Boundary terms in a cluster bound for the Hubbard model on a chain with four-rings and six sites per cell at n = 1

Spin-½ electrons move on an infinite one-dimensional lattice with sites A, B, C, D, E and F in each cell. Each cell's bonds, with the far end's cell offset in brackets, are of four types:
  α: A–B, D–F
  β: A–E, B–C, C–D, E–F
  γ: C–E
  δ: C–E(1)
Coordination numbers are 2 for A, B, D and F, and 4 for C and E.

  H = −Σ_bonds t T_ij + Σ_sites (U/2) q_i²,

with T_ij = Σ_σ (c†_iσ c_jσ + h.c.) and q_i = n_i − 1. Here t = 1 and U = 4. There is n = 1 electron per site, and e is the ground-state energy per site.

Take the clusters I = A0 B0 C0 E0 and II = B0 C0 D0 E1, with sites numbered 1 to 4 in that order. Sites are named by position, so B1 is site B of cell 1. Which equalities between the means of equivalent operators raise their lower bound on e most, starting from equal weights?

Bounds are rounded outwards (lower ones down, upper ones up). Gaps and percentages come from the printed numbers.

Averaging a ground state over the lattice's symmetries keeps its energy and gives equivalent terms equal means. The equivalent sites are A ~ B ~ D ~ F and C ~ E. So if a cluster operator h has the same total coefficient, for each type of term, as one cell of H, then 6e = ⟨h⟩, which is at least the lowest level λ of h over all sectors of particle number and Sᶻ. Particle–hole symmetry makes a chemical potential unnecessary. A cluster's means refer to the lowest state of h, or to a mixture if there are several. Cluster I has the bonds α 12, β 14 23, γ 34. Cluster II has the bonds β 12 23, δ 24. Equal weights on all their symmetric copies give
  h on I = −2 T_12 − (T_14 + T_23 + T_34) + 2(q_1² + q_2²) + (q_3² + q_4²),
  h on II = −(T_12 + T_23 + T_24) + 2(q_1² + q_3²) + (q_2² + q_4²),
and, adding the two λ, e ≥ −0.9778. The largest sector has 36 states. Some of the means that should agree are (uncertified)
  q_1² in I 0.266, q_1² in II 0.114;
  q_3² in I 0.235, q_2² in II 0.333, q_4² in II 0.199;
  T_14 in I 0.174, T_12 in II 0.898.

Upper bounds come from trial states. Uncorrelated sites, filled at random so as to minimize just the on-site terms, have energy 0. A Hartree–Fock state (local spins up to 0.40, hardly any net spin) gives e ≤ −0.5692. Matrix-product states of bond dimension 16, 40 and 100 give e ≤ −0.6293, −0.6509 and −0.6540. A gap is the distance from a lower bound to −0.6540, relative to the energy 0.6540 gained over the uncorrelated sites.

If operators O₁ and O₂ are equivalent in the lattice, a multiple of O₁ − O₂ may be added to h, and the best one forces ⟨O₁⟩ = ⟨O₂⟩. Below, operators are averaged over the permutations generated by (1 2)(3 4) in I, and by (1 3) in II. We write S_i for the spin at i and Y_ij = Σ_σ (c†_iσ c_jσ + h.c.)(n_i,−σ − n_j,−σ)². For the five types of operator whose means disagree most, among simple ones on up to three orbitals, imposing just the most violated relation gives
  T_12 in II − T_14 in I, with mean 0.724: e ≥ −0.9345;
  Y_12 in II − Y_14 in I, with mean 0.559: e ≥ −0.9489;
  q_1² in I − q_1² in II, with mean 0.152: e ≥ −0.9495;
  S_1·S_4 in I − S_1·S_2 in II, with mean 0.148: e ≥ −0.9692;
  q_2² in II − q_4² in II, with mean 0.134: e ≥ −0.9586.
Each step below makes such trials and keeps the best, reoptimizing all coefficients. An arrow is a translation, and ~ another symmetry.
step | O₁ | O₂ | their sites | ⟨O₁⟩, ⟨O₂⟩ before | both after | lower bound | its rise as a share of the starting gap
1 | T_12 in II | T_14 in I | B0 C0 ~ A0 E0 | 0.898, 0.174 | 0.582 | −0.9345 | 13%
2 | q_1² in I | q_1² in II | A0 ~ B0 | 0.259, 0.056 | 0.165 | −0.8600 | 23%
3 | S_1·S_2 in II | S_1·S_4 in I | B0 C0 ~ A0 E0 | −0.126, −0.405 | −0.245 | −0.8215 | 12%
4 | Y_14 in I | Y_12 in II | A0 E0 ~ B0 C0 | 0.677, 0.530 | 0.637 | −0.8147 | 2.1%
5 | q_2² in II | q_4² in II | C0 ~ E1 | 0.305, 0.203 | 0.286 | −0.8024 | 3.8%
6 | q_4² in II | q_3² in I | E1 ~ C0 | 0.286, 0.226 | 0.256 | −0.8001 | 0.7%
7 | q_1² q_2² in II | q_1² q_4² in I | B0 C0 ~ A0 E0 | 0.075, 0.071 | 0.072 | −0.7999 | 0.1%

Steps 3, 4 and 7 bring in operators that h did not contain. Rounded to three decimals, the final certificate adds to h
  1.897(T_12 in II − T_14 in I) + 4.186(q_1² in I − q_1² in II) + 0.306(S_1·S_2 in II − S_1·S_4 in I) + 1.085(Y_14 in I − Y_12 in II) + 1.356(q_2² in II − q_4² in II) + 0.376(q_4² in II − q_3² in I) + 0.609(q_1² q_2² in II − q_1² q_4² in I).
With 0, 1, 2, … electrons the lowest levels are about 9.20, 2.66, −2.02, −2.74, −3.344, −2.74, −2.02, 2.66, 9.20 on I; 2.80, −0.48, −1.455, −1.444, −1.456, −1.444, −1.455, −0.48, 2.80 on II. The proved minima give e ≥ [−3.3436 − 1.4557]/6 ≥ −0.7999.

Optimizing the weights of H's terms imposes 4 relations and gives −0.8388. Whole families, with P_ij = c†_i↑ c†_i↓ c_j↓ c_j↑ + h.c., add to that:
family | more relations | lower bound | share of that gap closed
+ Y_ij | 1 | −0.8013 | 20%
+ S_i·S_j | 1 | −0.8156 | 13%
+ q_i² q_j² | 1 | −0.8287 | 5.5%
+ P_ij | 1 | −0.8364 | 1.3%
+ q_i q_j | 1 | −0.8373 | 0.8%
+ the families on up to two orbitals together | 5 | −0.7997 | 21%
The single families' largest mismatches at the optimized weights are Y_14 in I 0.726 against Y_12 in II 0.478; S_1·S_2 in II −0.128 against S_1·S_4 in I −0.334; q_1² q_4² in I 0.089 against q_1² q_2² in II 0.055; P_14 in I 0.061 against P_12 in II 0.048; q_1 q_2 in II −0.048 against q_1 q_4 in I −0.061.
The last row took <0.1 s from a warm start, and the seven chosen relations reach 99.9% of its gain over their starting point.

The gap 0.1457 of the best bound splits among the terms of H by the difference of their uncertified means:
term | coefficient per site | mean in the bound | in the best trial state | part of the gap
q_i² on A, B, D and F | 4/3 | 0.178 | 0.190 | 0.016
q_i² on C and E | 2/3 | 0.255 | 0.244 | −0.007
T_ij on α bonds | −1/3 | 0.982 | 0.972 | 0.003
T_ij on β bonds | −2/3 | 0.683 | 0.843 | −0.107
T_ij on γ bonds | −1/6 | 1.190 | 0.370 | 0.137
T_ij on δ bonds | −1/6 | 1.356 | 0.735 | 0.104

Result: −0.7997 ≤ e ≤ −0.6540, a gap of 22%. The lower bound comes from adding the families on up to two orbitals together, by a separate certificate that is not shown. The best mean-field energy found, −0.5692, is too high by 0.0848 to 0.2305.